Weighted cluster bounds for the ionic Hubbard model on the diamond chain at n = 14/9

Spin-½ electrons move on an infinite one-dimensional lattice with sites A, B and C in each cell. Each cell's bonds, with the far end's cell offset in brackets, are A–B, A–C, B–A(1), C–A(1). Coordination numbers are 4 for A, and 2 for B and C.

  H = −Σ_bonds t T_ij + Σ_sites [U d_i + ε n_i],

with T_ij = Σ_σ (c†_iσ c_jσ + h.c.), n_i = n_i↑ + n_i↓ and d_i = n_i↑ n_i↓. Here t = 1 and U = 2; ε = −1 on A; ε = 1 on B and C. There are n = 14/9 electrons per site, or 14/3 per cell, and e is the ground-state energy per site. How well do clusters of 2 to 8 sites, and stars, bound e from below?

Bounds are rounded outwards (lower ones down, upper ones up), and levels are rounded down unless marked “about”. Unless stated otherwise, gaps and percentages come from the printed numbers.

Single bonds. Sharing each site's terms equally among its bonds writes H − μ Σ n_i, with μ = 5, as a sum of two-site operators h.
  4 per cell (1 = A, 2 = B): h = −T_12 + 0.5 d_1 + d_2 − 1.5 n_1 − 2 n_2. Its covalent and two ionic singlets form [[−3.5, −√2, −√2], [−√2, −2.5, 0], [−√2, 0, −3]]. With N = 0 to 4 electrons the lowest levels are 0, −1.75 − 0.25√17 ≥ −2.7808, −5.1705, −5.5 and −5.5.
A cell has ⟨Σ n_i⟩ = 14/3, so e ≥ [4 × (−5.5) + 5 × 14/3]/3 ≥ 0.4444.

Stars. Give each site its own terms, with μ = 3.2, and half of each of its bonds. Its neighbours then enter through a single orbital 2, with hopping ½√(Σt²).
  A: Σt² = 4 × 1², so h = −T_12 + 2 d_1 − 4.2 n_1, with lowest levels 0, −2.1 − 0.1√541 ≥ −4.4260, −7.1493, −5.3 − 0.1√221 ≥ −6.7867 and −6.4 for N = 0 to 4.
  B and C: Σt² = 2 × 1², so h = −√0.5 T_12 + 2 d_1 − 2.2 n_1, with lowest levels 0, −1.1 − 0.3√19 ≥ −2.4077, −3.4462, −2.3 − 0.1√51 ≥ −3.0142 and −2.4 for N = 0 to 4.
So e ≥ [−7.1493 + 2 × (−3.4462) + 3.2 × 14/3]/3 ≥ 0.2972.

Upper bounds come from trial states. Uncorrelated sites, filled at random so as to minimize just the on-site terms, have energy 4/3. A Hartree–Fock state with no appreciable local spins and about equal densities on equivalent sites gives e ≤ 0.7436. Matrix-product states of bond dimension 16, 40 and 100 give e ≤ 0.7213, 0.7173 and 0.7165. A gap is the distance from a lower bound to 0.7165, relative to the energy 4/3 − 0.7165 ≈ 0.6168 gained over the uncorrelated sites.

Anderson's clusters. Averaging a ground state over the lattice's symmetries keeps its energy and gives equivalent terms equal means. The equivalent sites are B ~ C. So if a cluster operator h has the same total coefficient, for each type of term, as one cell of H − μ Σ n_i, then 3e − (14/3)μ = ⟨h⟩, which is at least the lowest level λ of h over all sectors of particle number and Sᶻ. Each bound has its own best μ, and a cluster's means refer to a mixture of the lowest states of h with the right density. The table gives the lower bound on e when each total is shared equally, and when the shares are optimized. Sites are named by position, so B1 is site B of cell 1.
row | sites | shape | bonds | largest sector | equal weights | optimized | gap | seconds
(a) | A0 B0 C0 | path | 2 | 9 | 0.5039 | 0.5039 | 34% | <0.1
(b) | A0 B0 A1 | path | 2 | 9 | 0.5003 | 0.5003 | 35% | <0.1
(c) | A0 B0 C0 A1 | 4-ring | 4 | 36 | 0.5203 | 0.5203 | 32% | <0.1
(d) | A0 B0 C0 A1 B1 | 4-ring, one dangling site | 5 | 100 | 0.5432 | 0.5744 | 23% | 0.1
(e) | A0 B0 C0 A1 B1 C1 | 4-ring, two dangling sites | 6 | 400 | 0.6108 | 0.6545 | 10% | 0.4
(f) | A0 B0 C0 A1 B1 C1 A2 | two 4-rings | 8 | 1225 | 0.6237 | 0.6727 | 7.1% | 1
(g) | A0 B0 C0 A1 B1 C1 A2 B2 | two 4-rings, one dangling site | 9 | 4900 | 0.6303 | 0.6740 | 6.9% | 5
Optimized, (e) with 6 sites beats every equal-weight row.

Number the sites as listed, from 1. Row (d) has bonds 12 13 24 34 45. Its optimized weights, at μ = 3.29, round to
  h = −0.97(T_12 + T_13)/2 − 1.81(T_24 + T_34)/2 − 1.22 T_45 + 0.42 d_1 + 1.58 d_4 + 2.99(d_2 + d_3)/2 + 1.01 d_5 − 0.67 n_1 − 3.62 n_4 − 3.32(n_2 + n_3)/2 − 1.26 n_5.
With 0, 1, 2, … electrons the lowest levels are about 0.00, −4.63, −8.50, −10.12, −11.66, −12.81, −13.32, −13.629, −13.630, −12.78, −11.74. The proved minimum gives e ≥ [−13.6303 + 3.29 × 14/3]/3 ≥ 0.5743. A separate certificate, not shown, has less rounded coefficients, and its own minimum over all particle numbers gives 0.5744.

Row (e) has bonds 12 13 24 34 45 46. Its optimized weights, at μ = 3.32, round to
  h = −0.7(T_12 + T_13)/2 − 1.76(T_24 + T_34)/2 − 1.54(T_45 + T_46)/2 − 0.01 d_1 + 2.01 d_4 + 2.61(d_2 + d_3)/2 + 1.39(d_5 + d_6)/2 − 0.32 n_1 − 4 n_4 − 3.07(n_2 + n_3)/2 − 1.57(n_5 + n_6)/2.
The levels are about 0.00, −4.78, −8.44, −9.87, −11.12, −11.96, −12.64, −13.13, −13.496, −13.530, −13.529, −12.81, −11.92. The proved minimum gives e ≥ [−13.5301 + 3.32 × 14/3]/3 ≥ 0.6544. A separate certificate with less rounded coefficients gives 0.6545.

Row (g) has bonds 12 13 24 34 45 46 57 67 78. In its certificate, at μ = 3.49, h is the sum over rows of the coefficient times the average of the operators.
operators | equal share | mean at equal shares (uncertified) | optimized coefficient, rounded
T_ij, total −4:
  T_12, T_13 | 2/9 | 0.77 | −0.42
  T_24, T_34 | 2/9 | 0.80 | −1.48
  T_45, T_46 | 2/9 | 0.67 | −1.51
  T_57, T_67 | 2/9 | 0.84 | −0.52
  T_78 | 1/9 | 0.73 | −0.07
d_i on A, total 2:
  d_1 | 1/3 | 0.72 | 0.1
  d_4 | 1/3 | 0.58 | 1.69
  d_7 | 1/3 | 0.60 | 0.21
d_i on B and C, total 4:
  d_2, d_3 | 2/5 | 0.50 | 1.89
  d_5, d_6 | 2/5 | 0.56 | 2.04
  d_8 | 1/5 | 0.66 | 0.07
n_i on A, total −4.49:
  n_1 | 1/3 | 1.71 | −0.34
  n_4 | 1/3 | 1.54 | −3.59
  n_7 | 1/3 | 1.56 | −0.56
n_i on B and C, total −4.98:
  n_2, n_3 | 2/5 | 1.47 | −2.35
  n_5, n_6 | 2/5 | 1.53 | −2.52
  n_8 | 1/5 | 1.65 | −0.11
The levels are about 0.00, −4.32, −7.70, −9.00, −10.25, −11.30, −12.18, −12.73, −13.21, −13.66, −14.08, −14.19, −14.264, −14.265, −14.242, −13.67, −12.94. The proved minimum gives e ≥ [−14.2652 + 3.49 × 14/3]/3 ≥ 0.6738. A separate certificate with less rounded coefficients gives 0.6740. Equal weights let ⟨n_8⟩ exceed ⟨n_2⟩ by 0.18, and the optimum brings both to about 1.54.

Reweighting (g) gains 0.0437, or 51% of its gap at equal weights. By the unrounded bounds of separate runs, reweighting only n_i gives 26% of that gain, only d_i gives 23% and only T_ij gives 10%. Reweighting all but n_i gives 62%, all but d_i gives 84% and all but T_ij gives 29%.

The gap 0.0425 of (g) splits among the terms of H by the difference of their uncertified means:
term | coefficient per site | mean in the bound | in the best trial state | part of the gap
T_ij | −4/3 | 0.7353 | 0.6946 | 0.0543
d_i on A | 2/3 | 0.6257 | 0.6398 | 0.0094
d_i on B and C | 4/3 | 0.5596 | 0.5515 | −0.0108
n_i on A | −1/3 | 1.5965 | 1.6124 | −0.0053
n_i on B and C | 2/3 | 1.5351 | 1.5271 | −0.0053
These approximate parts add up to 0.0423.

Result: 0.6740 ≤ e ≤ 0.7165, a gap of 6.9%. The lower bound comes from the separate certificate for row (g). The best mean-field energy found, 0.7436, is too high by 0.0271 to 0.0696.